Ground-state bootstrap of a chain of quartic oscillators

On the whole of ℝ³, with ħ = 1, H = ½(p_x² + p_y² + p_z²) + V and
  V = 0.25(x⁴ + y⁴ + z⁴) + 3[(x − y)² + (y − z)²] − 0.5x.
Bound the ground energy E₀ on both sides.

Bounds, including derived ones, are rounded outwards (lower ones down, upper ones up). Widths and growth factors come from the printed numbers, and keep two significant digits.

Expanded, V = 0.25x⁴ + 0.25y⁴ + 0.25z⁴ + 3x² − 6xy + 6y² − 6yz + 3z² − 0.5x. The partial derivatives of V are
  V_x = x³ + 6x − 6y − 0.5
  V_y = y³ − 6x + 12y − 6z
  V_z = z³ − 6y + 6z
Stationarity, ⟨[H, O]⟩ = 0, gives
  O = xp_x: ⟨p_x²⟩ = ⟨x⁴⟩ + 6⟨x²⟩ − 6⟨xy⟩ − 0.5⟨x⟩
  O = yp_y: ⟨p_y²⟩ = ⟨y⁴⟩ − 6⟨xy⟩ + 12⟨y²⟩ − 6⟨yz⟩
  O = zp_z: ⟨p_z²⟩ = ⟨z⁴⟩ − 6⟨yz⟩ + 6⟨z²⟩
  O = p_x: ⟨x³⟩ + 6⟨x⟩ − 6⟨y⟩ − 0.5 = 0
  O = p_y: ⟨y³⟩ − 6⟨x⟩ + 12⟨y⟩ − 6⟨z⟩ = 0
So E₀ = ⟨ε⟩, with ε = 0.75x⁴ + 0.75y⁴ + 0.75z⁴ + 6x² − 12xy + 12y² − 12yz + 6z² − 0.75x.

Every state has ⟨O†O⟩ ≥ 0, and the ground state also has ⟨O†[H, O]⟩ ≥ 0, as O cannot lower its energy. For O = ∂_x + W, with a polynomial W, these are ⟨P⟩ ≥ 0 and ⟨N⟩ ≥ 0, where
  P = xV_x + W² − W_x, N = ½V_xx − 2WV_x + 0.5|∇W|², and likewise in the other variables.

From below:
  O = ∂_x − 0.29 + 2.2x − 1.2y − 0.34z + 0.14x² + 0.06y² + 0.04z²: P₁ = 1.0196x⁴ + 0.0168x²y² + 0.0112x²z² + 0.0036y⁴ + 0.0048y²z² + 0.0016z⁴ + 0.616x³ − 0.336x²y − 0.0952x²z + 0.264xy² + 0.176xz² − 0.144y³ − 0.0408y²z − 0.096yz² − 0.0272z³ + 10.7588x² − 11.28xy − 1.496xz + 1.4052y² + 0.816yz + 0.0924z² − 2.056x + 0.696y + 0.1972z − 2.1159
  O = ∂_y − 0.14 − 1.2x + 3y − 1.2z + 0.08x² + 0.09y² + 0.05z²: P₂ = 0.0064x⁴ + 0.0144x²y² + 0.008x²z² + 1.0081y⁴ + 0.009y²z² + 0.0025z⁴ − 0.192x³ + 0.48x²y − 0.192x²z − 0.216xy² − 0.12xz² + 0.54y³ − 0.216y²z + 0.3yz² − 0.12z³ + 1.4176x² − 13.2xy + 2.88xz + 20.9748y² − 13.2yz + 1.426z² + 0.336x − 1.02y + 0.336z − 2.9804
  O = ∂_z − 0.1 − 0.36x − 1.2y + 2.2z + 0.07x² + 0.06y² + 0.09z²: P₃ = 0.0049x⁴ + 0.0084x²y² + 0.0126x²z² + 0.0036y⁴ + 0.0108y²z² + 1.0081z⁴ − 0.0504x³ − 0.168x²y + 0.308x²z − 0.0432xy² − 0.0648xz² − 0.144y³ + 0.264y²z − 0.216yz² + 0.396z³ + 0.1156x² + 0.864xy − 1.584xz + 1.428y² − 11.28yz + 10.822z² + 0.072x + 0.24y − 0.62z − 2.19
  ε − 0.499P₁ − 0.511P₂ − 0.496P₃ + 0.014V_x + 0.014V_y + 0.014V_z = 0.2355188x⁴ − 0.019908x²y² − 0.0159264x²z² + 0.2312789y⁴ − 0.012351y²z² + 0.2479065z⁴ − 0.1702736x³ + 0.005712x²y − 0.0071512x²z + 0.0000672xy² + 0.0056368xz² − 0.11866y³ − 0.0002088y²z + 0.00174yz² − 0.1075232z³ − 0.1503724x² − 0.054624xy + 0.060488xz − 0.1276056y² − 0.067104yz − 0.1425056z² + 0.068536x + 0.054876y + 0.0374212z + 3.6580585
This is 3.54 plus a sum of squares, whose exact Gram matrix has size 10.
Hence E₀ ≥ 3.54.

From above:
  O = ∂_x + 2.82x − 0.202y + 0.157z: N₄ = −5.64x⁴ + 0.404x³y − 0.314x³z − 32.34x² + 36.264xy − 1.884xz − 2.424y² + 1.884yz + 2.82x − 0.202y + 0.157z + 7.0089265
  O = ∂_y − 0.202x + 3.73y − 0.214z: N₅ = 0.404xy³ − 7.46y⁴ + 0.428y³z − 2.424x² + 49.608xy − 4.992xz − 88.02y² + 49.896yz − 2.568z² + 12.99975
  O = ∂_z + 0.157x − 0.214y + 2.83z: N₆ = −0.314xz³ + 0.428yz³ − 5.66z⁴ + 1.884xy − 1.884xz − 2.568y² + 36.528yz − 32.46z² + 7.0396725
  −ε − 0.19N₄ − 0.14N₅ − 0.18N₆ − 0.15V_x − 0.12V_y − 0.11V_z = 0.3216x⁴ − 0.07676x³y + 0.05966x³z − 0.05656xy³ + 0.05652xz³ + 0.2944y⁴ − 0.05992y³z − 0.07704yz³ + 0.2688z⁴ − 0.15x³ − 0.12y³ − 0.11z³ + 0.48396x² − 2.1744xy + 1.39596xz + 1.2456y² − 1.91844yz + 0.20232z² + 0.0342x + 0.15838y + 0.03017z − 4.343802085
This is −4.73 plus a sum of squares, whose exact Gram matrix has size 10.
Hence E₀ ≤ 4.73.

Give weight 1 to x, y and z and weight 2 to each momentum. Both conditions, for all O up to a total weight, and stationarity, for products of two such O, form a semidefinite program in the moments. Its least and greatest ⟨H⟩ bound E₀, and its duals are checked exactly. The width between the bounds is relative to the zero-point energy, E₀ − min V ≈ 3.91.

constraints | free moments | lower | upper | width | seconds
⟨V⟩ with position moments only | 34 | −0.2166 | none | — | 0.02
weight 2, without ⟨O†[H, O]⟩ ≥ 0 | 28 | 3.55 | none | — | 0.03
weight 2 (13 operators) | 46 | 3.55 | 3.96 | 0.10 | 0.06
weight 3 (32 operators) | 134 | 3.69364 | 3.7007 | 0.0018 | 1
weight 4 (71 operators) | 263 | 3.6943813 | 3.694413 | 8.1×10⁻⁶ | 19

Trial states give E₀ ≤ 4.172 (Hartree product) and E₀ ≤ 3.6943847 (24 oscillator states a variable). The bootstrap's upper bound passes the first at weight 2.

With constraints left out at weight 3, each bound's distance from the opposite end of the best interval, [3.6943813, 3.6943847], grows by the factor in brackets:

restriction | lower | upper
momenta appear in no product | 3.6917 (×3.6) | 3.81 (×18)
no O above weight 2 mixes variables | 3.6897 (×6.3) | 3.715 (×3.3)
⟨O†O⟩ only without momenta | 2.41 (×1700) | 3.81 (×18)
no O of weight 3 acts on x | 3.665 (×39) | 3.721 (×4.2)
no O of weight 3 acts on z | 3.664 (×41) | 3.721 (×4.2)

The same constraints bound other means. The further columns are uncertified.

mean of | certified at weight 3 | a loose optimum at weight 2, without ⟨O†[H, O]⟩ ≥ 0 | Hartree product state
x | [0.2401, 0.2480] | 0.19 | 0.32
y | [0.1920, 0.1998] | 0.14 | 0.27
z | [0.1681, 0.1760] | 0.12 | 0.25
x² | [0.3457, 0.3520] | 0.41 | 0.29
y² | [0.2905, 0.2964] | 0.35 | 0.21
z² | [0.3184, 0.3243] | 0.39 | 0.25
xy | [0.1834, 0.1895] | 0.24 | 0.087
yz | [0.1704, 0.1763] | 0.23 | 0.067
xz | [0.1400, 0.1460] | 0.20 | 0.078

The covariance of x and y is in [0.1338, 0.1435], so they are correlated. The variance of x is at least 0.284, so the dipole sum rule makes its polarizability at least 4 × 0.284² ≥ 0.322. The harmonic approximation min V + ½Σω, with min V ≈ −0.2165 and ω ≈ 0.951, 2.631, 4.346, gives 3.7475, which is provably too high.